H₄³⁺ as a chain of two pairs, lowest δ state: a lower bound from the local energy, built term by term

An electron moves around these fixed nuclei, with positions (x, y, z) in bohr:
  1: charge 1 at (0, 0, −28)
  2: charge 1 at (0, 0, −12)
  3: charge 1 at (0, 0, 12)
  4: charge 1 at (0, 0, 28)
E is the lowest level that is odd in x and y. In atomic units, without the constant repulsion between the nuclei, H = −∇²/2 + V, where V is the sum over the nuclei of −(charge)/(distance from the nucleus). The lowest such state is χ = xy times a positive function, as it has no nodes beyond those that its symmetry forces. Since ∇²χ = 0, ∇²(χf) = χΔf, where Δf = ∇²f + 2∇χ·∇f/χ.
A variational calculation with many Gaussians gives E ≈ −0.1770 (computed). The task is to prove a lower bound without a basis set.

Terms that are alike share a coefficient, and are written as sums:
  Σ is over all the nuclei
  Σ_A is over nuclei 1 and 4
  Σ_B is over nuclei 2 and 3
  Σ_K is over the pairs (1, 2) and (4, 3), 16 apart
  Σ_L is over the pair (2, 3), 24 apart
Inside a sum, a is the electron's distance from the first nucleus and b from the second. So |∇a| = 1 and Δa = 6/a, and c = ∇a·∇b is the cosine of the angle between the directions to the two nuclei. Also r² = x² + y² + z².

The local energy of φ = χ exp(−S) is
  W = Hφ/φ = V + ΔS/2 − |∇S|²/2.
For any state ψ of this symmetry, integration by parts gives ⟨ψ|H − W|ψ⟩ = ∫|∇ψ − ψ∇φ/φ|²/2 ≥ 0, so E ≥ inf W (Barta's inequality). Here S must be finite inside the region. It may have cusps, but no kink across a surface, which would add a delta function to W. W is concave in the coefficients of S, so optimizing them is a convex problem with one constraint for each configuration, and only a few constraints are active. Adding a multiple of f to S changes W at the rate Δf/2 − ∇S·∇f. It can raise the best bound by at most its coefficient times the sum of these rates, weighted by the active constraints' Lagrange multipliers. Limits are for ε → 0⁺. Where W diverges, the constraint is that its leading coefficient is not negative, and the rates are those of that coefficient. The rates use the printed coefficients. Multipliers and optimized values are only computed. The multipliers add up to 1, apart from those where W diverges, and negligible ones are left out. “Proved” means that W ≥ the bound was verified for all configurations by interval arithmetic on boxes, with 1/r as a coordinate far away, and with each pole bounded through its coefficient. Proved bounds are rounded down, and the gaps and their percentages come from the bounds and E as printed.

Start with S = α Σ_A(a) + β Σ_B(a), a product of orbitals on all the nuclei. W's poles at the nuclei must not be negative, so α ≥ 1/3 and β ≥ 1/3. But far away all the ∇a are parallel, so |∇S|² tends to at least 16/9, and the best bound is only −8/9. S needs each cusp only near its own nucleus.

Each new term comes from a scan of simple ones, with additive constants sized from the variational calculation. Every candidate in turn is added, with all the coefficients roughly optimized, and one is picked by how close its bound comes to the computed E, with a penalty for a long formula. The other candidates shown are sampled afterwards, favouring those that gain, but leaving out any that beat it or nearly tie. Pairs of the candidates shown are tried too, though some may be skipped. A pair is kept only if it looks clearly better than those tried that include the term picked and have no tiny coefficient. The search also tries dropping a term that it added earlier, or changing any additive constant in it. These tries are reported only when they are adopted.

Round 1. About 120 candidates are tried for a term γf, including these:
  f = Σ_A(√(200 + a²)), Δf = Σ_A(7/√(200 + a²) − a²/((200 + a²)√(200 + a²))).
  f = 1/(200 + r²), Δf = 8r²/(200 + r²)³ − 14/(200 + r²)².
  f = Σ_A(√(50 + a²)), Δf = Σ_A(7/√(50 + a²) − a²/((50 + a²)√(50 + a²))).
  f = ln(0.7 Σ_A(exp(−0.25a)) + Σ_B(exp(−0.25a))).
With all the coefficients optimized again:
  f | best γ | bound
  Σ_A(√(200 + a²)) | −1.8 | −0.208
  1/(200 + r²) | no gain (meaning under about 1% of what is left to gain)
  Σ_A(√(50 + a²)) | −3.1 | −0.274
  ln(0.7 Σ_A(exp(−0.25a)) + Σ_B(exp(−0.25a))) | −1.4 | −0.182
Keep ln(0.7 Σ_A(exp(−0.25a)) + Σ_B(exp(−0.25a))), so that S = α Σ_A(a) + β Σ_B(a) + γ ln(0.7 Σ_A(exp(−0.25a)) + Σ_B(exp(−0.25a))).
With γ = −1.44, β = −0.02 and α = 0.1, E ≥ −0.1824 is proved, which leaves a gap of 0.0054 to the computed E.
At the optimum, the active constraints are:
  (1) (9, 0, 18), 11 from nucleus 3: multiplier 0.89
  (2) (0, 0, 1), 11 from nucleus 3: multiplier 0.11
  (3) (ε, 0, 12), on nucleus 3: εW → 3β − 0.739γ − 1 (to three digits), multiplier 0.016

Round 2. About 120 candidates are tried for a term δf, including these:
  f = 1/Σ(1/(50 + a)), for which, with m for the sum, ∇m = Σ((−1/(50 + a)²)∇a), Δm = Σ(2/(50 + a)³ − 6/(a(50 + a)²)) and Δf = 2|∇m|²/m³ − Δm/m².
  f = ln(Σ(exp(−0.3a))), for which, with m for the sum, ∇m = Σ((−0.3 exp(−0.3a))∇a), Δm = Σ((0.09 − 1.8/a) exp(−0.3a)) and Δf = Δm/m − |∇m|²/m².
  f = Σ_A(ln(200 + a²)), Δf = Σ_A(14/(200 + a²) − 4a²/(200 + a²)²).
  f = Σ_B(1/(200 + a²)), Δf = Σ_B(8a²/(200 + a²)³ − 14/(200 + a²)²).
  f = ln(Σ(1/(30 + a²))), for which, with m for the sum, ∇m = Σ((−2a/(30 + a²)²)∇a), Δm = Σ(8a²/(30 + a²)³ − 14/(30 + a²)²) and Δf = Δm/m − |∇m|²/m².
  f = ln(1.5 Σ_A(exp(−0.4a)) + Σ_B(exp(−0.4a))).
  f = Σ_B(1/(50 + a²)), Δf = Σ_B(8a²/(50 + a²)³ − 14/(50 + a²)²).
With all the coefficients optimized again:
  f | rates at (1), (2), (3) | weighted sum | best δ | bound
  1/Σ(1/(50 + a)) | −0.0093, 0.045, 0.34 | 0.0021 | 0.94 | −0.1804
  ln(Σ(exp(−0.3a))) | 0.023, −0.028, −0.89 | 0.0032 | 1.2 | −0.1795
  Σ_A(ln(200 + a²)) | 0.000035, 0.011, 0 | 0.0012 | 1.3 | −0.1806
  Σ_B(1/(200 + a²)) | 0.000020, −0.000089, 0 | 0.0000080 | 32 | −0.1819
  ln(Σ(1/(30 + a²))) | 0.0098, −0.017, 0 | 0.0069 | 0.18 | −0.1814
  ln(1.5 Σ_A(exp(−0.4a)) + Σ_B(exp(−0.4a))) | 0.038, −0.022, −1.2 | 0.012 | 0.31 | −0.1798
  Σ_B(1/(50 + a²)) | 0.00011, −0.00021, 0 | 0.000075 | 8.7 | −0.1817
Keep ln(Σ(exp(−0.3a))), so that S = α Σ_A(a) + β Σ_B(a) + γ ln(0.7 Σ_A(exp(−0.25a)) + Σ_B(exp(−0.25a))) + δ ln(Σ(exp(−0.3a))).
With δ = 1.2, γ = −2.88, β = −0.018 and α = 0.091, E ≥ −0.1797 is proved, which leaves a gap of 0.0027.
At the optimum, the active constraints are:
  (1) (9, 0, 21), 11 from nucleus 4: multiplier 0.87
  (2) (0, 0, 4), 8.0 from nucleus 3: multiplier 0.13
  (3) (ε, 0, 12), on nucleus 3: εW → 3β − 0.739γ − 0.892δ − 1 (to three digits), multiplier 0.014

Round 3. About 110 candidates are tried for a term ηf, including these:
  f = Σ_L(ab/(a + b)), Δf = Σ_L(6a/(b(a + b)) + 6b/(a(a + b)) + 2c/(a + b) − 2a(4 + c)/(a + b)² − 2b(4 + c)/(a + b)² + 4ab(1 + c)/(a + b)³).
  f = ln(0.5 Σ_A(exp(−0.6a)) + Σ_B(exp(−0.6a))).
  f = Σ_K(a/(10 + b)), Δf = Σ_K(6/(a(10 + b)) − 6a/(b(10 + b)²) − 2c/(10 + b)² + 2a/(10 + b)³).
  f = ln(Σ(a)), for which, with m for the sum, ∇m = Σ((1)∇a), Δm = Σ(6/a) and Δf = Δm/m − |∇m|²/m².
  f = Σ_L(1/(20 + ab)), Δf = Σ_L(−6a/(b(20 + ab)²) − 6b/(a(20 + ab)²) − 2c/(20 + ab)² + 2a²/(20 + ab)³ + 2b²/(20 + ab)³ + 4abc/(20 + ab)³).
  f = Σ_L(1/(50 + ab)), Δf = Σ_L(−6a/(b(50 + ab)²) − 6b/(a(50 + ab)²) − 2c/(50 + ab)² + 2a²/(50 + ab)³ + 2b²/(50 + ab)³ + 4abc/(50 + ab)³).
  f = Σ_L((a − b)²), Δf = Σ_L(28 − 12a/b − 12b/a − 4c).
With all the coefficients optimized again:
  f | rates at (1), (2), (3) | weighted sum | best η | bound
  Σ_L(ab/(a + b)) | −0.040, 0.063, 3.0 | 0.015 | 0.043 | −0.17911
  ln(0.5 Σ_A(exp(−0.6a)) + Σ_B(exp(−0.6a))) | 0.080, −0.072, −1.8 | 0.035 | 0.026 | −0.17916
  Σ_K(a/(10 + b)) | 0.0041, −0.022, −0.48 | −0.0060 | −0.14 | −0.17892
  ln(Σ(a)) | −0.0018, 0.0098, 0.038 | 0.00024 | 1.4 | −0.17941
  Σ_L(1/(20 + ab)) | 0.000031, −0.00019, −0.18 | −0.0025 | −3.7 | −0.17895
  Σ_L(1/(50 + ab)) | 0.000026, −0.00013, −0.029 | −0.00040 | −5.7 | −0.17895
  Σ_L((a − b)²) | −0.50, 8.9, −140 | −1.2 | −0.00055 | −0.17905
Keep Σ_K(a/(10 + b)), so that S = α Σ_A(a) + β Σ_B(a) + γ ln(0.7 Σ_A(exp(−0.25a)) + Σ_B(exp(−0.25a))) + δ ln(Σ(exp(−0.3a))) + η Σ_K(a/(10 + b)).
With η = −0.14, δ = 1.3, γ = −2.96, β = −0.03 and α = 0.117, E ≥ −0.17898 is proved, which leaves a gap of 0.0020.

Round 4. About 110 candidates are tried for a term ζf, including these:
  f = √(20 + r²), Δf = 7/√(20 + r²) − r²/((20 + r²)√(20 + r²)).
  f = z²/(200 + r²), Δf = 2/(200 + r²) − 22z²/(200 + r²)² + 8r²z²/(200 + r²)³.
  f = z²/√(50 + r²), Δf = −11z²/((50 + r²)√(50 + r²)) + 3r²z²/((50 + r²)²√(50 + r²)) + 2/√(50 + r²).
  f = ln(2 Σ_A(exp(−0.6a)) + Σ_B(exp(−0.6a))).
  f = z²/(20 + r²), Δf = 2/(20 + r²) − 22z²/(20 + r²)² + 8r²z²/(20 + r²)³.
With all the coefficients optimized again:
  f | best ζ | bound
  √(20 + r²) | 0.0035 | −0.17890
  z²/(200 + r²) | −1.0 | −0.17831
  z²/√(50 + r²) | −0.011 | −0.17882
  ln(2 Σ_A(exp(−0.6a)) + Σ_B(exp(−0.6a))) | −0.019 | −0.17884
  z²/(20 + r²) | −0.090 | −0.17885
Keep z²/(200 + r²), so that S = α Σ_A(a) + β Σ_B(a) + γ ln(0.7 Σ_A(exp(−0.25a)) + Σ_B(exp(−0.25a))) + δ ln(Σ(exp(−0.3a))) + η Σ_K(a/(10 + b)) + ζz²/(200 + r²).
With ζ = −1, η = −0.24, δ = 1, γ = −2.4, β = 0.005 and α = 0.095, E ≥ −0.17835 is proved, which leaves a gap of 0.0014.
At the optimum, the active constraints are:
  (1) (8.8, 0, 13.6), 8.9 from nucleus 3: multiplier 0.58
  (2) (9, 0, 9), 9.5 from nucleus 3: multiplier 0.28
  (3) (6.7, 0, 20.7), 9.9 from nucleus 4: multiplier 0.11
  (4) (0, 0, 13.7), 1.7 from nucleus 3: multiplier 0.03

Round 5. Try other constants in the term Σ_K(a/(10 + b)), written as Σ_K(a/(k + b)):
  k = 2: −0.17806
  k = 5: −0.17812
  k = 30: −0.17861
  k = 50: −0.17896
Keep k = 2, so that S = α Σ_A(a) + β Σ_B(a) + γ ln(0.7 Σ_A(exp(−0.25a)) + Σ_B(exp(−0.25a))) + δ ln(Σ(exp(−0.3a))) + η Σ_K(a/(2 + b)) + ζz²/(200 + r²).
With ζ = −1.26, η = −0.03, δ = 0.8, γ = −2.08, β = 0.0266 and α = 0.08, E ≥ −0.1781 is proved, which leaves a gap of 0.0011.

So far, S = 0.08 Σ_A(a) + 0.0266 Σ_B(a) − 2.08 ln(0.7 Σ_A(exp(−0.25a)) + Σ_B(exp(−0.25a))) + 0.8 ln(Σ(exp(−0.3a))) − 0.03 Σ_K(a/(2 + b)) − 1.26z²/(200 + r²)
gives E ≥ −0.1781. The gap is 0.62% of the binding energy, −E.

The search went further. Those steps are left out, as each gained little or was not proved, but they did lead to a better bound. The best one proved is E ≥ −0.17796, which leaves a gap of 0.00096, and comes from
  S = 0.1185 Σ_A(a) + 0.0124 Σ_B(a) − 2.239 ln(0.7 Σ_A(exp(−0.25a)) + Σ_B(exp(−0.25a))) + 0.9 ln(Σ(exp(−0.3a))) − 0.04 Σ_K(a/(2 + b)) − 1.2z²/(200 + r²) − Σ_A(ln(20 + a)).